How many s, p, d, f and g electrons does Lr²⁺ have?

The lawrencium ion Lr²⁺ has 101 electrons and a fixed nucleus, with H = Σᵢ(−½∇ᵢ² − 103/rᵢ) + W (continuum, nonrelativistic, atomic units), where W sums 1/rᵢⱼ over 5050 pairs. Let n count the electrons with orbital angular momentum l. Bound ⟨n⟩ in an exact ground state, of energy E.

Bounds are rounded outwards (lower ones down, upper ones up). The gap and percentages come from the printed numbers.

The Hartree–Fock determinant [Rn] 5f¹⁴ 6d ²D gives E ≤ −33557. So for any number t, a lower bound L on H + tn gives, in the ground state, t⟨n⟩ ≥ L − E ≥ L + 33557. Smearing the 101 electrons to Gaussians of width s lowers their repulsion, and their difference from a screening charge (charges q shaped like exp(−r²/a²)) has a positive Coulomb energy. Dropping that square gives Onsager's inequality W ≥ Σᵢu(rᵢ) − D, with u(r) = maxₛ[Σq erf(r/√(a² + s²))/r − 1/(√(2π)s)] and D = ΣΣqq′/√(π(a² + a′²)). That leaves independent electrons, whose lowest levels we add up. At t = 0, (q, a) = (3.6, 0.02), (15.7, 0.075), (38.4, 0.23), (41.1, 0.73) gives D ≤ 12907.34 (the unrounded sum of self-energies near 259, 1311, 2558, 923 and cross terms near 822, 676, 229, 2812, 992, 2327). At a few radii, with one term for each Gaussian and the smeared electron's self-energy last, adding the terms as rounded:

r | best s | u(r) | screened charge 103 − ru
0.01 | 0.011 | 167 + 232 + 188 + 64 − 36 = 615 | 96.9
0.03 | 0.016 | 108 + 220 + 187 + 63 − 25 = 553 | 86.4
0.1 | 0.034 | 36.0 + 143.5 + 175.5 + 63.1 − 11.7 = 406.4 | 62.4
0.3 | 0.081 | 12.0 + 52.3 + 117.5 + 59.8 − 4.9 = 236.7 | 32.0
1 | 0.27 | 3.60 + 15.70 + 38.40 + 38.26 − 1.48 = 94.48 | 8.5
3 | 1.2 | 1.20 + 5.23 + 12.79 + 13.67 − 0.33 = 32.56 | 5.3

Lower bounds on the filled levels of −½∇² − 103/r + u are 1s² −4704.33, 2s² −841.51, 2p⁶ −819.58, 3s² −222.93, 3p⁶ −211.36, 3d¹⁰ −189.10, 4s² −60.80, 4p⁶ −55.14, 4d¹⁰ −44.37, 4f¹⁴ −29.32, 5s² −14.60, 5p⁶ −12.20, 5d¹⁰ −7.85, 6s² −3.17, 5f¹⁴ −2.52, 6p⁶ −2.52, 6d −1.57, so E ≥ −21160.01 − 12907.34 ≥ −34068. That gap, 511 or 1.5% of the upper bound's size, gets divided by t, so t can't be small, while a large t distorts the atom.

The term tn shifts every level of one l by t, so t > 0 bounds the count from below and t < 0 from above. Each time the screening is refitted and the levels are refilled. An l that the determinant leaves empty is only lowered. The table has the best t of a round series, and, if that gives information, a smaller and a larger one.

l | t | L | count
s | 150 | −33015 | ≥ 3.6
s | 300 | −32261 | ≥ 4.3
s | 700 | −30661 | ≥ 4.1
s | −20 | −34584 | ≤ 51.4
s | −50 | −35840 | ≤ 45.7
s | −100 | −38471 | ≤ 49.2
p | 100 | −32423 | ≥ 11.3
p | 200 | −31223 | ≥ 11.6
p | 500 | −29242 | ≥ 8.6
p | −20 | −34934 | ≤ 68.9
p | −50 | −36659 | ≤ 62.1
p | −100 | −40029 | ≤ 64.8
d | 30 | −33379 | ≥ 5.9
d | 70 | −32751 | ≥ 11.5
d | 150 | −31951 | ≥ 10.7
d | −20 | −35052 | ≤ 74.8
d | −50 | −36864 | ≤ 66.2
d | −100 | −40473 | ≤ 69.2
f | 20 | −33749 | ≥ −9.6 (no information)
f | 50 | −33458 | ≥ 1.9
f | 100 | −33458 | ≥ 0.9
f | −30 | −35428 | ≤ 62.4
f | −70 | −37682 | ≤ 59.0
f | −150 | −43352 | ≤ 65.3
g | −20 | −34510 | ≤ 47.7
g | −50 | −35747 | ≤ 43.8
g | −100 | −38602 | ≤ 50.5

With the s levels raised by 300, (q, a) = (3.8, 0.021), (15, 0.076), (37.5, 0.23), (42.3, 0.78) gives D ≤ 12289.00 and, per electron, the lower bounds 1s² −4420.21, 2p⁶ −833.06, 2s² −554.64, 3p⁶ −221.30, 3d¹⁰ −199.73, 4p⁶ −61.63, 4d¹⁰ −51.04, 4f¹⁴ −36.25, 5p⁶ −15.48, 5d¹⁰ −10.93, 5f¹⁴ −5.06, 6p⁶ −3.23, 6d⁹ −1.99, so H + tn ≥ −19971.15 − 12289.00 ≥ −32261. Compared with t = 0, the filling has 8 more in 6d, with 2 fewer in 3s, 2 fewer in 4s, 2 fewer in 5s and 2 fewer in 6s. Hence the s count is ≥ (−32261 + 33557)/300 ≥ 4.3.

With the p levels lowered by 50, (q, a) = (4.7, 0.023), (18.4, 0.088), (42.8, 0.27), (29.3, 2) gives D ≤ 10918.31 and, per electron, the lower bounds 1s² −4728.99, 2p⁶ −894.88, 2s² −867.23, 3p⁶ −286.57, 3s² −248.20, 3d¹⁰ −214.56, 4p⁶ −129.40, 4s² −85.05, 5p⁶ −83.14, 4d¹⁰ −68.78, 6p⁶ −65.43, 7p⁶ −57.22, 4f¹⁴ −53.91, 8p⁶ −53.43, 9p⁶ −51.89, 10p⁶ −51.23, 11p⁵ −50.87, so H + tn ≥ −25740.57 − 10918.31 ≥ −36659. Compared with t = 0, the filling has 6 more in 7p, 6 more in 8p, 6 more in 9p, 6 more in 10p and 5 more in 11p, with 2 fewer in 5s, 10 fewer in 5d, 14 fewer in 5f, 2 fewer in 6s and 1 fewer in 6d. Hence the p count is ≤ (−36659 + 33557)/(−50) ≤ 62.1.

With the f levels raised by 50, (q, a) = (4.6, 0.023), (19.7, 0.087), (35.1, 0.31), (40.1, 0.88) gives D ≤ 11553.48 and, per electron, the lower bounds 1s² −4729.89, 2s² −867.96, 2p⁶ −845.49, 3s² −247.85, 3p⁶ −236.48, 3d¹⁰ −214.99, 4s² −76.76, 4p⁶ −71.31, 4d¹⁰ −61.25, 5s² −21.48, 5p⁶ −18.92, 5d¹⁰ −14.24, 6s² −4.72, 6p⁶ −3.76, 6d¹⁰ −2.18, 7s² −1.43, 5g¹⁷ −1.27, so H + tn ≥ −21904.13 − 11553.48 ≥ −33458. Compared with t = 0, the filling has 17 more in 5g, 9 more in 6d and 2 more in 7s, with 14 fewer in 4f and 14 fewer in 5f. Hence the f count is ≥ (−33458 + 33557)/50 ≥ 1.9.

Taking the best rows, and that each count lies between 0 and 101:

l | determinant | certified
s | 2 + 2 + 2 + 2 + 2 + 2 | 4.3 to 45.7
p | 6 + 6 + 6 + 6 + 6 | 11.6 to 62.1
d | 10 + 10 + 10 + 1 | 11.5 to 66.2
f | 14 + 14 | 1.9 to 59.0
g | 0 | 0.0 to 43.8

The lower bounds account for 29.3 of the 101 electrons, or 29%. The table shows a positive mean count for s, p, d and f, and leaves that open for g.